Six particles on a line with contact forces, of masses 1, 1, 1, 1, 5 and 5

In the 1D continuum (ħ = 1), six particles with masses 1, 1, 1, 1, 5 and 5 have
H = p₁²/2 + p₂²/2 + p₃²/2 + p₄²/2 + p₅²/10 + p₆²/10 − δ(x₁₅) − 3δ(x₁₆) − δ(x₂₅) − 3δ(x₂₆) − δ(x₃₅) − 3δ(x₃₆) − δ(x₄₅) − 3δ(x₄₆).
E is the bottom of the spectrum at zero total momentum, with no exchange symmetry imposed. Here xᵢⱼ = xᵢ − xⱼ.

Final and intermediate bounds are rounded outwards (lower ones down, upper ones up). Percentage gaps come from the printed bounds.

1. Pairs. If the momentum k is conjugate to a separation x, the lowest level of ak² − gδ(x) is −g²/(4a). A sum of such terms is at least the sum of their minima, and repulsions can be dropped. If each particle splits its kinetic energy equally among its attractive pairs, they get a = 0.275, 0.275, 0.275, 0.275, 0.275, 0.275, 0.275, 0.275, and E ≥ −(4/0.275 + 4·9/0.275)/4 = −400/11 ≥ −36.37.

2. Local energy. The kinks of ψ = exp(−(5/6)(|x₁₅| + 3|x₁₆| + |x₂₅| + 3|x₂₆| + |x₃₅| + 3|x₃₆| + |x₄₅| + 3|x₄₆|)) cancel every δ. With the particles in a given order, ψ decays along each gap at a rate that sums the coefficients across it. Let Q = Σ (change of rate at a particle)²/(its mass). With rates in units of 5/6, Hψ/ψ = −(25/72)Q. Up to symmetry the orders are
123456: rates 4, 8, 12, 16, 12; Q = 4² + 4² + 4² + 4² + 4²/5 + 12²/5 = 96
123465: rates 4, 8, 12, 16, 4; Q = 4² + 4² + 4² + 4² + 12²/5 + 4²/5 = 96
123546: rates 4, 8, 12, 10, 12; Q = 4² + 4² + 4² + 2²/5 + 2² + 12²/5 = 81.6
123564: rates 4, 8, 12, 10, 4; Q = 4² + 4² + 4² + 2²/5 + 6²/5 + 4² = 72
123645: rates 4, 8, 12, 6, 4; Q = 4² + 4² + 4² + 6²/5 + 2² + 4²/5 = 62.4
123654: rates 4, 8, 12, 6, 4; Q = 4² + 4² + 4² + 6²/5 + 2²/5 + 4² = 72
125346: rates 4, 8, 8, 10, 12; Q = 4² + 4² + 2² + 2² + 12²/5 = 68.8
125364: rates 4, 8, 8, 10, 4; Q = 4² + 4² + 2² + 6²/5 + 4² = 59.2
125634: rates 4, 8, 8, 8, 4; Q = 4² + 4² + 4² + 4² = 64
126345: rates 4, 8, 8, 6, 4; Q = 4² + 4² + 2² + 2² + 4²/5 = 43.2
126354: rates 4, 8, 8, 6, 4; Q = 4² + 4² + 2² + 2²/5 + 4² = 52.8
152346: rates 4, 6, 8, 10, 12; Q = 4² + 2²/5 + 2² + 2² + 2² + 12²/5 = 57.6
152364: rates 4, 6, 8, 10, 4; Q = 4² + 2²/5 + 2² + 2² + 6²/5 + 4² = 48
162345: rates 4, 10, 8, 6, 4; Q = 4² + 6²/5 + 2² + 2² + 2² + 4²/5 = 38.4
512346: rates 4, 6, 8, 10, 12; Q = 4²/5 + 2² + 2² + 2² + 2² + 12²/5 = 48
By Barta's inequality a worst order, 123456, gives E ≥ −(25/72)·96 = −100/3 ≥ −33.34.

3. The same ψ as a trial state. An order's weight is its relative multiplicity (1 unless marked) over the product of its rates:
Σ weights = 1/73728 + 1/24576 + 1/46080 + 1/15360 + 1/9216 + 1/9216 + 1/30720 + 1/10240 + 1/8192 + 1/6144 + 1/6144 + 1/23040 + 1/7680 + 1/7680 + 1/23040 ≤ 0.0012831,
Σ weights·Q = 96/73728 + 96/24576 + 81.6/46080 + 72/15360 + 62.4/9216 + 72/9216 + 68.8/30720 + 59.2/10240 + 64/8192 + 43.2/6144 + 52.8/6144 + 57.6/23040 + 48/7680 + 38.4/7680 + 48/23040 = 353/4800 ≥ 0.073541,
so E ≤ −(25/72)·0.073541/0.0012831 ≤ −19.90.

Result: −33.34 ≤ E ≤ −19.90. Relative to the trial state's total binding, 19.90, the gaps are 82.8% (equal shares) and 67.5% (local energy). Orders equivalent to 123456 hold 1.1% of ψ², and those equivalent to 126345, with the joint largest weight, hold 12.7%.